Exact dimer ground states of a spin-½ chain with two dimers per cell

Each cell n ∈ ℤ has spins aₙ, bₙ, cₙ and dₙ of length ½ (ħ = 1), in that order. With Tₙ = aₙ + bₙ and Uₙ = cₙ + dₙ,

H = D + λV, D = Σₙ [0.5 Tₙ² + Uₙ²], V = Σₙ [cₙ·Tₙ + bₙ·Uₙ + cₙ₊₁·Uₙ].

Singlets on these dimers have energy 0. Bracket the range −λ₋ ≤ λ ≤ λ₊ in which no state is lower.

Bounds are rounded outwards (lower ones down, upper ones up), but values after ≈ are rounded to the nearest. Percentages come from the printed bounds.

If C is a spin, or a sum of spins, outside a dimer of total spin T, and has length at most ℓ, then −r T²/2 ≤ C·T ≤ ℓ T²/2, with r = 1 for ℓ = ½ and ℓ + 1 otherwise, the triplet being the worst case. H ≥ 0 as long as each dimer's term in D pays for its terms in λV.

For λ > 0, the terms of V, grouped by dimer, obey cₙ·Tₙ ≥ −Tₙ²/2 and (bₙ + cₙ₊₁)·Uₙ ≥ −2 Uₙ²/2, so λ₊ ≥ 1. H is also the sum of the translates of

0.5 T₂² + 0.375 U₁² + 0.625 U₂² + λ[c₂·T₂ + b₂·U₂ + c₂·U₁],

which on c₁…d₂ first turns negative at |λ| = 1.1250 for total spin 0, 1.1164 for 1 and 1.3592 for 2 (and no sooner for any other), so λ₊ ≥ 1.116.

Any state with ⟨λV⟩ < 0 wins once |λ| > ⟨D⟩/|⟨V⟩|. Trial states that gained little or nothing are left out. As a product state that repeats every two cells, couple b₁ with c₁ to a singlet, so that ⟨b₁·c₁⟩ = −3/4; likewise a₂ with b₂; couple d₁ + d₂ (spin 1) with c₂ to total spin ½, pointing up, so that, for example, ⟨d₁·c₂⟩ = −1/2, ⟨dᶻ₁⟩ = 1/3 and ⟨cᶻ₂⟩ = −1/6; point a₁ up. Per cell this has ⟨D⟩ = 11/8 and ⟨V⟩ = −1, so λ₊ ≤ 11/8 ≈ 1.3750. The best state of a finite run, with singlets elsewhere, gives λ₊ ≤ 1.2602 on a₁…d₂ (total spin 1) and 1.2202 on a₁…d₃ (1). Matrix-product states of bond dimension χ give λ₊ ≤ 1.3630/1.1221 ≤ 1.2147 (χ = 8) and 1.3597/1.1236 ≤ 1.2102 (χ = 16). The shares printed above for c₁…d₂ are rounded, so its optimized bound below is higher. Sharing each term among its copies in a cluster, equally or optimally, gives these lower bounds on λ₊:

best cluster tried of each length | equal shares | optimized | short of 1.2102 by | time
c₁…d₂ | 0.9999 | 1.117 | 7.7% | 0.02 s
b₁…d₂ | 1.000 | 1.122 | 7.3% | 0.03 s
a₁…d₂ | 1.009 | 1.123 | 7.2% | 0.05 s
c₁…c₃ | 0.743 | 1.140 | 5.8% | 0.08 s
c₁…d₃ | 0.963 | 1.165 | 3.7% | 0.1 s
b₁…d₃ | 1.074 | 1.166 | 3.7% | 0.6 s
a₁…d₃ | 1.064 | 1.167 | 3.6% | 4 s

So 1.167 ≤ λ₊ ≤ 1.2102. The lower bound comes from the row a₁…d₃, and the upper from the state with χ = 16, by separate certificates that are not printed.

For λ < 0, the terms of −V, grouped by dimer, obey −cₙ·Tₙ ≥ −(1/2) Tₙ²/2 and −(bₙ + cₙ₊₁)·Uₙ ≥ −Uₙ²/2, so λ₋ ≥ 2.

As a product state that repeats every cell, point a₁, b₁, c₁, d₁ up. Per cell this has ⟨D⟩ = 3 and ⟨V⟩ = 3/2, so λ₋ ≤ 2. So λ₋ = 2 exactly.